Classical spins with off-diagonal and Dzyaloshinskii–Moriya terms on the pyrochlore lattice, with J₁, Γ₁ and D₁

The infinite pyrochlore lattice has sites (0,0,0), (1,1,0), (1,0,1), (0,1,1), repeated with periods (2,2,0), (2,0,2) and (0,2,2), with metric R² = x² + y² + z². Each site has a classical unit vector S in three dimensions, and each pair of class 1 has the energy J₁ S·S′ − Γ₁ n_αn_β(S_αS′_β + S_βS′_α) + D₁ n·(S×S′). For the separation (x, y, z) from S to S′, n is the shortest integer vector along it, and α, β are the axes on which n is not zero.

class | R² | example | pairs per site
1 | 2 | (0,0,0) to (1,1,0) | 3

Bound the ground-state energy per site, E₀, for (J₁, Γ₁, D₁) = (3, 1, −2), (2, −3, −2), (4, −1, 6) and (−1, 1, −1).

Decimal bounds, including those on singular values, are rounded outwards (lower ones down, upper ones up). Gaps come from the printed bounds.

The Luttinger–Tisza method relaxes |S| = 1 on every site to ⟨|S|²⟩ = 1 on average. The energy is then a quadratic form in Fourier modes, so E₀ ≥ min λ(k), where λ is the lowest eigenvalue of Λ = ½ Σ M e^(ik·r), summed over the separations r from one sublattice to another, with M the matrix of a bond S·MS′. Here k·r = ux + vy + wz, and the sublattices are those of (0,0,0), (0,1,1), (1,0,1) and (1,1,0). The nonzero upper entries are
Λ(1x,2x) = Λ(1y,2y) = Λ(1z,2z) = J₁ cos(v+w)
Λ(1x,2y) = Λ(1z,2x) = D₁ i sin(v+w)
Λ(1x,2z) = Λ(1y,2x) = −D₁ i sin(v+w)
Λ(1x,3x) = Λ(1y,3y) = Λ(1z,3z) = J₁ cos(u+w)
Λ(1x,3y) = Λ(1y,3z) = D₁ i sin(u+w)
Λ(1x,3z) = Λ(1z,3x) = −Γ₁ cos(u+w)
Λ(1x,4x) = Λ(1y,4y) = Λ(1z,4z) = J₁ cos(u+v)
Λ(1x,4y) = Λ(1y,4x) = −Γ₁ cos(u+v)
Λ(1x,4z) = Λ(1z,4y) = −D₁ i sin(u+v)
Λ(1y,2z) = Λ(1z,2y) = −Γ₁ cos(v+w)
Λ(1y,3x) = Λ(1z,3y) = −D₁ i sin(u+w)
Λ(1y,4z) = Λ(1z,4x) = D₁ i sin(u+v)
Λ(2x,3x) = Λ(2y,3y) = Λ(2z,3z) = J₁ cos(u−v)
Λ(2x,3y) = Λ(2y,3x) = Γ₁ cos(u−v)
Λ(2x,3z) = Λ(2y,3z) = D₁ i sin(u−v)
Λ(2x,4x) = Λ(2y,4y) = Λ(2z,4z) = J₁ cos(u−w)
Λ(2x,4y) = Λ(2z,4y) = −D₁ i sin(u−w)
Λ(2x,4z) = Λ(2z,4x) = Γ₁ cos(u−w)
Λ(2y,4x) = Λ(2y,4z) = D₁ i sin(u−w)
Λ(2z,3x) = Λ(2z,3y) = −D₁ i sin(u−v)
Λ(3x,4x) = Λ(3y,4y) = Λ(3z,4z) = J₁ cos(v−w)
Λ(3x,4y) = Λ(3x,4z) = −D₁ i sin(v−w)
Λ(3y,4x) = Λ(3z,4x) = D₁ i sin(v−w)
Λ(3y,4z) = Λ(3z,4y) = Γ₁ cos(v−w)

Symmetric points of the zone, with some exact eigenvalues, are:
k₁ = (0°, 0°, 0°): −J₁ − Γ₁ (×5), 2Γ₁ − J₁, and six more
k₂ = (90°, 0°, 0°): J₁ + Γ₁ − 2D₁, Γ₁ − J₁ (×2), J₁ + Γ₁ + 2D₁, and eight more
k₃ = (90°, 45°, 0°)
k₄ = (45°, 45°, 45°)

For (3, 1, −2), the largest singular value of M is 5 in class 1, so term by term E₀ ≥ −3·5 = −15.
In floating point, λ = −4, −5.3723, −5.4976, −5.4641 at the symmetric points. The least found is −5.8733, at k = (47.4°, 0°, 0°). A grid of N steps along each reciprocal period misses at most B(2π/N)²/8, where B sums bounds on Λ's second derivatives in those phases. With B = 57/4, the grids N = 8, 64, 8192 (refined only where needed, in interval arithmetic) have the least λ = −5.8690, −5.8732, −5.8733, and so prove E₀ ≥ −7.0, −5.891, −5.8734, in 30 s. The eigenvector there is elliptical, with axis ratio 0.52 on the first sublattice.
Noncoplanar spins, optimized in the 16-site cell with periods (2,2,0), (2,−2,0), (0,0,8) (directions not listed), have energies per site, coupling by coupling, of (−1.85507, −0.69260, −3.08827) and E ≤ −5.6359. So −5.8734 ≤ E₀ ≤ −5.6359. Relative to the size of the upper bound, the gaps were 166% (terms) and 4.2% (Luttinger–Tisza).

For (2, −3, −2), the largest singular value of M is 5 in class 1, so term by term E₀ ≥ −3·5 = −15.
Here λ = −8, −5, −5.5249, −7.2749 at the symmetric points. The least found is −8, at k₁. With B = 15, the grids N = 8, 64, 8192 each have the least λ = −8, and so prove E₀ ≥ −9.2, −8.019, −8.0001, in 3 s.
Noncoplanar spins with periods (2,2,0), (2,0,2), (0,2,2), pointing along [1,1,1] at (0,0,0); [−1,−1,1] at (1,1,0); [−1,1,−1] at (1,0,1); [1,−1,−1] at (0,1,1), have energies (−2, −6, 0) and E = −8. So −8.0001 ≤ E₀ ≤ −8. The gaps were 88% (terms) and 0.0013% (Luttinger–Tisza, all from the grid and rounding).

For (4, −1, 6), the largest singular value of M is at most 9.679 in class 1, so term by term E₀ ≥ −3·9.679 ≥ −29.04.
Here λ = −6, −14.1168, −12.6226, −11.7372 at the symmetric points. The least found is −14.1168, at k₂. With B = 57/2, the grids N = 8, 64, 8192 each have the least λ = −14.1168, and so prove E₀ ≥ −16.4, −14.152, −14.1169, in 10 s.
Noncoplanar spins, optimized in the 8-site cell with periods (2,0,2), (2,0,−2), (0,4,0) (directions not listed), have energies (0.6987, 0.5873, −15.4028) and E ≤ −14.1168. So −14.1169 ≤ E₀ ≤ −14.1168. The gaps were 106% (terms) and 0.00071% (Luttinger–Tisza, all from the grid and rounding).

For (−1, 1, −1), the largest singular value of M is 2 in class 1, so term by term E₀ ≥ −3·2 = −6.
Here λ = −3.3723, −4.3723, −3.6458, −3.8201 at the symmetric points. The least found is −4.3723, at k₂. With B = 27/4, the grids N = 8, 64, 8192 each have the least λ = −4.37228, and so prove E₀ ≥ −4.90, −4.3805, −4.3723, in 10 s.
Noncoplanar spins, optimized in the 8-site cell with periods (2,0,2), (2,0,−2), (0,4,0) (directions not listed), have energies (−0.87052, −0.93526, −2.56650) and E ≤ −4.3722. So −4.3723 ≤ E₀ ≤ −4.3722. The gaps were 37% (terms) and 0.0023% (Luttinger–Tisza, all from the grid and rounding).